Bounds on the magnetization curve of the spin-1/2 Heisenberg antiferromagnet on a modulated triangular lattice, J = (1, 1/2, 1/4, 1/2)

Spins 1/2 sit on an infinite triangular lattice with a periodic pattern of couplings. Its 2D cell has nine sites (A1 to A6, B1, B2, C), and B2(0,1) is B2 shifted by (0,1) cells. Each cell's 27 bonds form four symmetry classes:
class 1, J₁ = 1: A1–A4, A2–A5, A3–A6 (making dimers)
class 2, J₂ = 1/2: A1–B1, A1–B2(0,1), A2–B1, A2–B2, A3–B1, A3–B2(1,0), A4–B1, A4–B2(0,1), A5–B1, A5–B2, A6–B1, A6–B2(1,0) (making a connected net)
class 3, J₃ = 1/4: A1–A2, A1–A3(−1,1), A2–A6(−1,0), A3–A5, A4–A5(0,1), A4–A6 (making hexagons)
class 4, J₄ = 1/2: A1–C, A2–C, A3–C(1,−1), A4–C(1,0), A5–C(1,−1), A6–C(1,0) (making six-arm stars)
H = Σ J Sᵢ·Sⱼ − h Σ Sᶻᵢ counts each bond once, with ħ = 1. Bound the ground-state energy per site e at every h ≥ 0, and the field h* at which all spins become polarized.

Decimal bounds and ranges are rounded outwards (lower ends down, upper ends up). Gaps come from the rounded bounds.

Let c₁, c₂, c₃, c₄ be the mean of ⟨S·S⟩ over each class, and m that of ⟨Sᶻ⟩, which by site letter is m = (2/3)m(A) + (2/9)m(B) + (1/9)m(C). Then e = (1/3)c₁ + (2/3)c₂ + (1/6)c₃ + (1/3)c₄ − hm. A piece with total spin T has Tᶻ ≤ T, so any rising line under its levels, plotted against T, is an operator inequality in Tᶻ. Averaged over the piece's symmetry copies, it holds for these means in any state. S₁, S₂, … are a piece's spins as listed, and a sum of spins shares its letter with its quantum number.

The bond A1–A4 has levels −3/4, 1/4 at T = 0, 1, so c₁ ≥ max[−3/4, 2m(A) − 3/4].
The bond A1–B1 likewise gives c₂ ≥ max[−3/4, m(A) + m(B) − 3/4].
The bond A1–A2 likewise gives c₃ ≥ max[−3/4, 2m(A) − 3/4].
The bond A1–C likewise gives c₄ ≥ max[−3/4, m(A) + m(C) − 3/4].
(a) On the triangle {A1, A4, B1}, T = S₁+S₂+S₃ gives S₁·S₂ + S₁·S₃ + S₂·S₃ = (1/2)T(T+1) − 9/8. Its lowest level for each T is −3/4, 3/4 at T = 1/2, 3/2, and Tᶻ averages to 2m(A) + m(B). So
  c₁ + 2c₂ ≥ max[−3/4, 3m(A) + (3/2)m(B) − 3/2].
(b) The triangle {A1, A2, C} has the levels of (a), and Tᶻ averages to 2m(A) + m(C). So
  c₃ + 2c₄ ≥ max[−3/4, 3m(A) + (3/2)m(C) − 3/2].

Minimizing e under these, with c₁ ≤ 1/4, c₂ ≤ 1/4, c₃ ≤ 1/4, c₄ ≤ 1/4, |m(A)| ≤ 1/2, |m(B)| ≤ 1/2 and |m(C)| ≤ 1/2, gives a broken line:
h | optimal c₁, c₂, c₃, c₄ | optimal m(A), m(B), m(C) | e ≥
0 to 9/4 | 1/4, −1/2, 1/4, −1/2 | 1/4, 0, 0 | −3/8 − (1/6)h
above 9/4 | 1/4, 1/4, 1/4, 1/4 | 1/2, 1/2, 1/2 | 3/8 − (1/2)h
As e is concave in h, and its slope is at least −1/2, only the corners need proof, each by a positive combination of the inequalities:
  h = 0: e = (1/3)(c₁ + 2c₂) + (1/6)(c₃ + 2c₄) ≥ −1/4 − 1/8 = −3/8
  h = 9/4: e = (1/6)(2c₁ + 4c₂ − 6m(A) − 3m(B)) + (1/12)(2c₃ + 4c₄ − 6m(A) − 3m(C)) ≥ −1/2 − 1/4 = −3/4

Trial states give upper bounds. In the cone state the spins have azimuth 0° at A1, 120° at A2, 120° at A3, 120° at A4, 0° at A5, 0° at A6, 240° at B1, 240° at B2, 240° at C in every cell, and one polar angle θ. So e ≤ −(3/16) sin²θ + (3/8) cos²θ − (1/2)h cos θ, which is least at cos θ = (4/9)h, up to 1.
State 1 has each class-1 bond at its lowest level with T = Tᶻ = 0, and the other spins up: c₁ = −3/4, c₂ = 0, c₃ = 0, c₄ = 0 and m = 1/6, so e ≤ −1/4 − (1/6)h.
State 2 has all spins up: c₁ = 1/4, c₂ = 1/4, c₃ = 1/4, c₄ = 1/4 and m = 1/2, so e ≤ 3/8 − (1/2)h.

The pieces are added one at a time below. Gaps are relative to 0.250, the size of the trial energy at h = 0. The last column is what the inequalities allow once e is at most the trial energy, before that is rounded.
h | e ≥ from bonds | with (a) | with (b) | e ≤ | gap | m over its saturated value
0 | −1.125 | −0.625 | −0.375 | −0.250 (state 1) | 50% | ≤ 0.45
0.5 | −1.125 | −0.681 | −0.459 | −0.333 (state 1) | 50% | ≤ 0.48
1 | −1.125 | −0.737 | −0.542 | −0.416 (state 1) | 50% | 0.08 to 0.54
1.5 | −1.125 | −0.792 | −0.625 | −0.500 (state 1) | 50% | 0.16 to 0.67
2 | −1.125 | −0.848 | −0.709 | −0.631 (cone) | 31% | 0.25 to 0.95

Above h = 9/4 the lower bound equals the polarized state's energy, so h* ≤ 9/4 = 2.25. The cone is lower than that state up to h = 9/4. So h* = 9/4 exactly.